Stretching zero-point energy of trifluoromethyl thiocyanate

Consider the 6 bonds of trifluoromethyl thiocyanate (SMILES N#CSC(F)(F)F), leaving out all other motion: 1 and 2 are C–F (1.325 Å, a = 2.15 Å⁻¹); 3 is C–F (1.330 Å, a = 2.12 Å⁻¹); 4 is C–S (1.860 Å, a = 1.65 Å⁻¹); 5 is C–S (1.699 Å, a = 1.77 Å⁻¹); 6 is C–N (1.163 Å, a = 2.17 Å⁻¹). With Δrᵢ a bond's extension and aᵢ its Morse parameter, let xᵢ = aᵢΔrᵢ ∈ ℝ, pᵢ = −i∂/∂xᵢ and yᵢ = 1 − exp(−xᵢ). Wilson's kinetic matrix and B3LYP/def2-SVP force constants, rounded and without couplings under 0.4%, give symmetric matrices g and f. In cm⁻¹, H = p·gp + y·fy, with

p·gp = 10.6(p₁² + p₂²) + 10.3p₃² + 5.26p₄² + 6.053p₅² + 12.28p₆² − 4.135p₁p₂ − 4.258(p₁p₃ + p₂p₃) − 3.718(p₁p₄ + p₂p₄) − 2.638p₃p₄ − 0.4657p₄p₅ − 10.77p₅p₆,
y·fy = 36350(y₁² + y₂²) + 37100y₃² + 25020y₄² + 35270y₅² + 103000y₆² + 9200y₁y₂ + 8880(y₁y₃ + y₂y₃) + 6473(y₁y₄ + y₂y₄) + 6367y₃y₄ + 2287y₄y₅ − 1582y₄y₆ + 4646y₅y₆.

Bound its lowest eigenvalue E. All claims are about this model, not about experiment.

Bounds, including any figure marked "at least", are rounded outwards (lower ones down, upper ones up); within lower bounds, ε and d·η/2 are rounded up, and the bonds' energies down. The percentages below come from the printed numbers.

Uncoupled, each bond would be a Morse oscillator with energy √(gᵢᵢfᵢᵢ) − gᵢᵢ/4, in all 2·618.083 + 615.592 + 361.459 + 460.536 + 1121.581 = 3795.334. Since |2gᵢⱼpᵢpⱼ| ≤ ε(gᵢᵢpᵢ² + gⱼⱼpⱼ²) for ε = |gᵢⱼ|/√(gᵢᵢgⱼⱼ), and likewise for f, paying for the cross terms leaves the shares (0.351, 0.351, 0.412, 0.28, 0.333, 0.375) of the gᵢᵢ and (0.644, 0.644, 0.653, 0.624, 0.922, 0.945) of the fᵢᵢ. So E ≥ 2·294.19 + 319.57 + 151.26 + 255.51 + 668.34 = 1983.06, and with one quantum in bond 4 the next level is at least 2283.39.

Completing a square with any vector field F(x) gives p·gp ≥ div F − F·g⁻¹F. Take F = N(y − η) for a matrix N with diagonal d, so that div F = Σdᵢ(1 − yᵢ), and put η = f⁻¹d/2. What remains is a quadratic form, and

E ≥ tr N − d·η/2 whenever f − Nᵀg⁻¹N ⪰ 0.

For N = diag(439.5, 439.5, 453.9, 207.5, 217.4, 790.5) that matrix has the pivots 12300, 10800, 6770, 5270, 22200, 26.8, and E ≥ 2548.3 − 5.18. The choice N = √(gf) makes the matrix vanish. Its trace is half the sum of the harmonic frequencies 608.3, 703.6, 1080.2, 1268.4, 1277.5, 2306.2, which before their rounding is at least 3622.11. It has d = (595.70, 595.70, 595.41, 330.90, 402.70, 1101.70) and η = (0.00628, 0.00628, 0.00617, 0.00413, 0.00523, 0.00526), whose unrounded values give d·η/2 ≤ 10.22.

From above, take the product of exp(−bᵢ(1 − mᵢ)xᵢ + bᵢyᵢ), with b = (58.56, 58.56, 60.02, 68.97, 76.33, 91.58) and means ⟨y⟩ = m = (0.00652, 0.00652, 0.00637, 0.00464, 0.00605, 0.00536). Its energy is 1893.27 (kinetic) + 1893.29 (variances) + 11.27 (m·fm). Ritz's method multiplies it by polynomials in y. Each distance below is to the best opposite bound, 3611.89 or 3612.46, relative to the anharmonic correction 10.22.

method | bound | distance | time
N diagonal | ≥ 2543.12 | 10500% | 40 ms
N on bonds that meet (22 entries) | ≥ 3590.8 | 212% | 30 ms
N full (36 entries) | ≥ 3611.89 | 5.6% | 30 ms
degree 0 (1 function) | ≤ 3797.9 | 1820% | 50 ms
degree 2 (28 functions) | ≤ 3636.0 | 236% | 40 ms
degree 4 (210 functions) | ≤ 3615.6 | 36% | 70 ms
degree 6 (924 functions) | ≤ 3612.84 | 9.3% | 100 ms
degree 8 (3003 functions) | ≤ 3612.46 | 5.6% | 200 ms

Temple's inequality cannot start, since 2283.39 is 1330 below the trial energy. So 3611.89 ≤ E ≤ 3612.46 for trifluoromethyl thiocyanate, and the uncoupled value is too high by at least 180.

Forcing some entries of N to zero, and maximizing its trace again, shows what the 5 kinds of pair with the largest |NᵢⱼNⱼᵢ| are worth; the loss is the fall in the lower bound. Couplings are relative to the geometric mean of the diagonal, and the correlation of the y's is the Ritz state's.

pairs | bonds | in g | in f | correlation | loss
(5,6) | C–S, C–N | −0.625 | 0.039 | −0.334 | 470
(1,4) (2,4) | C–F, C–S | −0.249 | 0.107 | −0.174 | 140
(1,3) (2,3) | C–F, C–F | −0.204 | 0.121 | −0.155 | 110
(1,2) | C–F, C–F | −0.195 | 0.127 | −0.154 | 64
(3,4) | C–F, C–S | −0.179 | 0.104 | −0.139 | 67

Gaps and ratios use the printed bounds unless stated. Intermediate decimals and uncertified values are each rounded from full precision. The final lower bound is that of the full N, kept to eight decimals.